Stacking of close-packed layers, with J₁, J₂, J₃, J₅ and K

An infinite stack of close-packed layers has each layer in position A, B or C, unlike the one below. Let σᵢ = +1 if the step to layer i is A→B, B→C or C→A, and −1 otherwise. The energy is the sum over i of w = −J₁σᵢ₋₁σᵢ − J₂σᵢ₋₂σᵢ − J₃σᵢ₋₃σᵢ − J₅σᵢ₋₅σᵢ − Kσᵢ₋₅σᵢ₋₃σᵢ₋₂σᵢ. Bound the least energy per layer, E₀, over all sequences, for (J₁, J₂, J₃, J₅, K) = (2, −2, −1, −3, 1), (1, −2, 2, −1, −2) and (−2, −9, −4, −1, −5).

Call a layer h if its two neighbours have the same position, and c otherwise. Then σ changes sign exactly at the h layers, so the letters fix every term. A sequence is a walk v → v′ on 16 states, the last four symbols, and w(x) is the cost of appending x. For any function u, u(v′) − u(v) telescopes, so E₀ ≥ min [w + u(v′) − u(v)] over all steps. Any cycle's mean cost is an upper bound, and the best u reaches the minimum mean cycle.

For (2, −2, −1, −3, 1), no step is cheaper than appending c to ccch, so E₀ ≥ −2 − 2 − 1 − 3 + 1 = −7. Howard's policy iteration chooses one step p from each state, at first the cheapest. It keeps the best cycle, reroutes the states that miss it, and solves u(v) = w − (cycle mean) + u(v′) along p. The next round takes the steps of least w + u(v′). The table gives each round's p, after rerouting, and its u.

v | w(c) | w(h) | p₁ | u₁ | p₂ | u₂ | p₃ | u₃
cccc | 3 | −3 | h | 0 | h | 0 | h | 0
ccch | −7 | 7 | c | −2/5 | c | −2/5 | c | −2/5
cchc | −5 | 5 | c | 16/5 | c | 16/5 | c | 16/5
cchh | 1 | −1 | h | 6/5 | h | 6/5 | h | 6/5
chcc | −1 | 1 | c | 24/5 | c | 24/5 | c | 24/5
chch | −3 | 3 | c | 58/5 | c | 58/5 | h | 54/5
chhc | 3 | −3 | c | 52/5 | h | 8 | h | 8
chhh | −7 | 7 | c | −6/5 | c | −6/5 | c | −6/5
hccc | −1 | 1 | c | 12/5 | c | 12/5 | c | 12/5
hcch | −3 | 3 | c | 18/5 | c | 18/5 | c | 18/5
hchc | 3 | −3 | c | 56/5 | c | 56/5 | c | 56/5
hchh | −7 | 7 | h | 46/5 | c | 22/5 | c | 22/5
hhcc | 3 | −3 | h | 4 | h | 4 | h | 4
hhch | −7 | 7 | c | 38/5 | c | 38/5 | c | 38/5
hhhc | −5 | 5 | c | 12/5 | c | 12/5 | c | 12/5
hhhh | 1 | −1 | c | 34/5 | c | 34/5 | c | 34/5

Gaps are relative to the full range of the energy per layer, from the minimum to the maximum mean cycle, 44/5.
Round 1: repeating (hcccc) = 10H gives E₀ ≤ −17/5. A worst step, chhc → hhch, gives E₀ ≥ −3 + 38/5 − 52/5 = −29/5, a gap of 27%.
Round 2: repeating (hcccc) = 10H gives E₀ ≤ −17/5. The worst step, chch → hchh, gives E₀ ≥ 3 + 22/5 − 58/5 = −21/5, a gap of 9.1%.
Round 3: repeating (hcccc) = 10H gives E₀ ≤ −17/5. Take u = u₃. Then no excess Δ = w + u(v′) − u(v) + 17/5 is negative:

v | u | Δ(c) | Δ(h)
cccc | 0 | 32/5 | 0
ccch | −2/5 | 0 | 12
cchc | 16/5 | 0 | 16
cchh | 6/5 | 56/5 | 0
chcc | 24/5 | 0 | 16/5
chch | 54/5 | 4/5 | 0
chhc | 8 | 12/5 | 0
chhh | −6/5 | 0 | 92/5
hccc | 12/5 | 0 | 8/5
hcch | 18/5 | 0 | 4
hchc | 56/5 | 0 | 0
hchh | 22/5 | 0 | 24/5
hhcc | 4 | 24/5 | 0
hhch | 38/5 | 0 | 36/5
hhhc | 12/5 | 0 | 68/5
hhhh | 34/5 | 0 | 12/5

Δ vanishes along ccch → cchc → chcc → hccc → cccc → ccch, which repeats (cccch), the polytype 10H with layers ABCABCBACB, so E₀ = (J₃ + 5J₅ + 3K − 3J₁ − J₂)/5 = −17/5. The only other such cycle, (chchh) = 10H, shares no state with it, so there is no residual entropy. Now vary K alone. As E₀ is concave, certificates at the crossings and limits (not shown) prove the whole table.

a ground state | E₀ | range
(cchh) = 12R | K | K ≤ −10
(cccch) = 10H | (3K − 20)/5 | −10 ≤ K ≤ 1
(chchh) = 10H | (−16 − K)/5 | 1 ≤ K ≤ 3/2
(ch) = 4H | −2 − K | K ≥ 3/2

For (1, −2, 2, −1, −2), no step is cheaper than appending c to cchh, so E₀ ≥ −1 − 2 − 2 + 1 − 2 = −6.

v | w(c) | w(h) | p₁ | u₁
cccc | 2 | −2 | h | −8/5
ccch | −4 | 4 | c | −12/5
cchc | 4 | −4 | h | −6/5
cchh | −6 | 6 | c | −14/5
chcc | −4 | 4 | c | −4
chch | 2 | −2 | h | 0
chhc | 2 | −2 | h | 2/5
chhh | −4 | 4 | c | −14/5
hccc | −4 | 4 | c | −14/5
hcch | 2 | −2 | h | −2
hchc | 2 | −2 | h | 4/5
hchh | −4 | 4 | c | −4/5
hhcc | 2 | −2 | h | −6/5
hhch | −4 | 4 | c | −2/5
hhhc | 4 | −4 | h | −8/5
hhhh | −6 | 6 | c | −24/5

Round 1: repeating (hchch) = 10H gives E₀ ≤ −14/5. Take u = u₁. Then no excess Δ = w + u(v′) − u(v) + 14/5 is negative:

v | u | Δ(c) | Δ(h)
cccc | −8/5 | 24/5 | 0
ccch | −12/5 | 0 | 32/5
cchc | −6/5 | 4 | 0
cchh | −14/5 | 0 | 44/5
chcc | −4 | 0 | 44/5
chch | 0 | 28/5 | 0
chhc | 2/5 | 16/5 | 0
chhh | −14/5 | 0 | 24/5
hccc | −14/5 | 0 | 36/5
hcch | −2 | 28/5 | 0
hchc | 4/5 | 0 | 0
hchh | −4/5 | 0 | 24/5
hhcc | −6/5 | 16/5 | 0
hhch | −2/5 | 0 | 32/5
hhhc | −8/5 | 36/5 | 0
hhhh | −24/5 | 0 | 44/5

Δ vanishes along hchh → chhc → hhch → hchc → chch → hchh, which repeats (chchh), the polytype 10H with layers ABCBABACAB, so E₀ = (J₁ + 3J₂ − 3J₃ + 5J₅ − K)/5 = −14/5. Other cycles, such as (cccchchhch) = 30R, have no excess either. In all, 11 steps on 10 states lie on such cycles. The largest eigenvalue of their adjacency matrix is the root 1.1010 of x¹⁰ − x⁵ − 1, whose logarithm, 0.096, is the residual entropy per layer. Now vary J₂ alone.

a ground state | E₀ | range
(ch) = 4H | 2 + J₂ | J₂ ≤ −9
(chchh) = 10H | (3J₂ − 8)/5 | −9 ≤ J₂ ≤ −2
(cccchchhch) = 30R | (J₂ − 12)/5 | −2 ≤ J₂ ≤ 0
(cccch) = 10H | (−12 − J₂)/5 | 0 ≤ J₂ ≤ 3
(c) = 3C | −J₂ | J₂ ≥ 3

For (−2, −9, −4, −1, −5), no step is cheaper than appending h to cccc, so E₀ ≥ −2 − 9 − 4 − 1 − 5 = −21.

v | w(c) | w(h) | p₁ | u₁ | p₂ | u₂
cccc | 21 | −21 | h | −37 | h | −136/5
ccch | −17 | 17 | c | −20 | c | −58/5
cchc | 11 | −11 | h | −7 | h | 0
cchh | −7 | 7 | c | −14 | c | −42/5
chcc | 9 | −9 | h | −13 | h | −16/5
chch | −5 | 5 | c | 0 | h | 28/5
chhc | 3 | −3 | h | −11 | c | −34/5
chhh | 1 | −1 | h | −19 | h | −46/5
hccc | 9 | −9 | h | −25 | h | −76/5
hcch | −5 | 5 | c | −8 | c | 2/5
hchc | 3 | −3 | h | 1 | c | 26/5
hchh | 1 | −1 | h | −16 | h | −24/5
hhcc | 21 | −21 | h | −25 | h | −76/5
hhch | −17 | 17 | c | −12 | c | −32/5
hhhc | 11 | −11 | h | −19 | h | −12
hhhh | −7 | 7 | c | −22 | c | −68/5

Gaps are relative to the full range, 132/5.
Round 1: repeating (ch) = 4H gives E₀ ≤ −4. A worst step, chch → hchh, gives E₀ ≥ 5 − 16 = −11, a gap of 27%.
Round 2: repeating (hhhhchcchc) = 10H gives E₀ ≤ −27/5. Take u = u₂. Then no excess Δ = w + u(v′) − u(v) + 27/5 is negative:

v | u | Δ(c) | Δ(h)
cccc | −136/5 | 132/5 | 0
ccch | −58/5 | 0 | 128/5
cchc | 0 | 66/5 | 0
cchh | −42/5 | 0 | 58/5
chcc | −16/5 | 12/5 | 0
chch | 28/5 | 0 | 0
chhc | −34/5 | 0 | 14/5
chhh | −46/5 | 18/5 | 0
hccc | −76/5 | 12/5 | 0
hcch | 2/5 | 0 | 8/5
hchc | 26/5 | 0 | 14/5
hchh | −24/5 | 22/5 | 0
hhcc | −76/5 | 132/5 | 0
hhch | −32/5 | 0 | 24
hhhc | −12 | 66/5 | 0
hhhh | −68/5 | 0 | 62/5

Δ vanishes along chch → hchc → chcc → hcch → cchc → chch, which repeats (cchch), the polytype 15R with layers ABCACBCABACABCB, so E₀ = (3J₂ + 3J₃ − J₁ − 5J₅ − K)/5 = −27/5. Other cycles, such as (cchchhhhch) = 10H, have no excess either. In all, 11 steps on 10 states lie on such cycles. The largest eigenvalue of their adjacency matrix is the root 1.1010 of x¹⁰ − x⁵ − 1, whose logarithm, 0.096, is the residual entropy per layer. Now vary J₂ alone.

a ground state | E₀ | range
(ch) = 4H | 5 + J₂ | J₂ ≤ −25/2
(cchch) = 15R | 3J₂/5 | −25/2 ≤ J₂ ≤ −9
(cchchhhhch) = 10H | (J₂ − 18)/5 | −9 ≤ J₂ ≤ −7
(cchh) = 12R | −5 | −7 ≤ J₂ ≤ 3
(h) = 2H | −2 − J₂ | J₂ ≥ 3